Electron capture from hydrogen (n = 1) into Si¹³⁺ (n = 10)

An electron in ℝ³ has H = −½Δ − 14/r_A − 1/r_B in atomic units, with A and B fixed R apart. In ξ = (r_A+r_B)/R and η = (r_B−r_A)/R, the level 10mσ of SiH¹⁴⁺ has axial angular momentum m = 0, no node in ξ and 9 nodes in η, and 11nσ has one more in η (the names are those of the united atom). How close do their energies E come for 20 ≤ R ≤ 30?

Bounds are rounded outwards (lower ones down, upper ones up). Percentages and the tables' bounds on the gap come from the printed numbers.

A's n = 10 parabolic state with n₁ = 0, n₂ = 9 has E ≈ −49/50 − 1/R − 135/(14R²) − 9675/(98R³), and B's n = 1 state with n₂ = 0 has E ≈ −1/2 − 14/R. To order 1/R these uncertified curves meet at 13/(12/25) = 27.1, and with all their terms at 26.0. Their combinations have 9 + 0 = 9 or 10 nodes in η.

With E = −2p²/R², 2r_Ar_B(H−E) is the sum of X = −∂(ξ²−1)∂ + p²(ξ²−1) − 15Rξ on ξ > 1 and Y = −∂(1−η²)∂ + p²(1−η²) − 13Rη on |η| < 1. Both levels use X's lowest eigenvalue α, with Y's tenth or eleventh β. Those never coincide, so 10mσ and 11nσ can't cross. As α + β grows with p and vanishes at a level, the level is above a trial energy exactly when α + β > 0 there. On Laguerre and Legendre series, X and Y are diagonal plus a sum of squares. Dropping the squares beyond a cut gives exact floors under α and β, and zeroing the coefficients beyond it gives ceilings.
At R = 25.822 and p = 18.649, 10mσ has α ≤ −360.961 and β ≤ 360.951, so α + β ≤ −0.01, and 11nσ has α ≥ −360.962 and β ≥ 360.966, so α + β ≥ 0.004. In Y, 347.8(1−η²) − 335.7η crests at η = −0.48 with the value 428.8, 67.8 above 10mσ's β ≈ 361.0, so the electron has to tunnel from B to A.

At 25.822, cuts at N Laguerre and L Legendre terms give:
N | L | 10mσ | 11nσ | apart by at least | time
2 | 23 | [−2.04, −1.04] | [−1.56, −0.94] | overlap | 20 ms
2 | 26 | [−1.18, −1.04] | [−1.15, −1.01] | overlap | 20 ms
3 | 29 | [−1.0507, −1.0431] | [−1.0442, −1.0411] | overlap | 20 ms
3 | 32 | [−1.04418, −1.04323] | [−1.04354, −1.04310] | overlap | 30 ms
4 | 35 | [−1.043276, −1.043270] | [−1.043148, −1.043142] | 0.000122 | 30 ms
5 | 35 | [−1.043272, −1.043270] | [−1.043143, −1.043142] | 0.000127 | 30 ms

From 20 to 30 the two trade places. The last column has each one's probability (uncertified) of being on B's side of the crest in Y's potential.
R | 10mσ | 11nσ | gap ≤ | on B
20 | [−1.21, −1.20] | [−1.09, −1.08] | 0.13 | >0.99, 0.01
25.8 | [−1.04369, −1.04368] | [−1.04329, −1.04328] | 0.00041 | 0.97, 0.03
25.815 | [−1.04339, −1.04338] | [−1.04321, −1.04320] | 0.00019 | 0.83, 0.17
25.822 | [−1.0432708, −1.0432707] | [−1.0431424, −1.0431423] | 0.000129 | 0.48, 0.52
25.83 | [−1.04321, −1.04320] | [−1.04302, −1.04301] | 0.00020 | 0.13, 0.87
25.84 | [−1.04315, −1.04314] | [−1.04282, −1.04281] | 0.00034 | 0.04, 0.96
30 | [−1.030, −1.029] | [−0.968, −0.967] | 0.063 | <0.01, >0.99

A table says nothing between its rows, but the product RE falls as R grows, by the virial theorem. So on a stretch [x, y] the gap is at least (y × 11nσ's floor at y − x × 10mσ's ceiling at x)/y. For instance,
on [28.5, 30], (28.5×1.033 − 30×0.968)/30 ≥ 0.0133;
on [27.5, 28.5], (27.5×1.037 − 28.5×0.992)/28.5 ≥ 0.00861;
on [26.88, 27.5], (26.88×1.039 − 27.5×1.01)/27.5 ≥ 0.00557;
on [25.8222, 25.8235], (25.8222×1.043268 − 25.8235×1.043122)/25.8235 ≥ 9.34×10⁻⁵;
on [25.8209, 25.8222], (25.8209×1.043285 − 25.8222×1.04314)/25.8222 ≥ 9.24×10⁻⁵;
on [25.8195, 25.8209], (25.8195×1.043305 − 25.8209×1.043156)/25.8209 ≥ 9.24×10⁻⁵;
on [20.2, 22.5], (20.2×1.195 − 22.5×1.061)/22.5 ≥ 0.0118;
on [20, 20.2], (20×1.2 − 20.2×1.09)/20.2 ≥ 0.0981.
38 stretches prove a gap of at least 8.00×10⁻⁵, 60 stretches (2.2 s) prove 0.000120, and 92 stretches (3.1 s) prove 0.000126. So the least gap is in [0.000126, 0.000129], which fixes it to 2.4%; its top end is 0.026% of hydrogen's n = 1 binding energy.

The slopes of the two series differ by 13/R² − 19.3/R³ − 296/R⁴ = 0.0177 at R = 25.8. With that, Landau–Zener theory (no bound) gives even odds of capture in one passage at the radial speed π(0.000129)²/(2 ln 2 × 0.0177) = 2.1×10⁻⁶.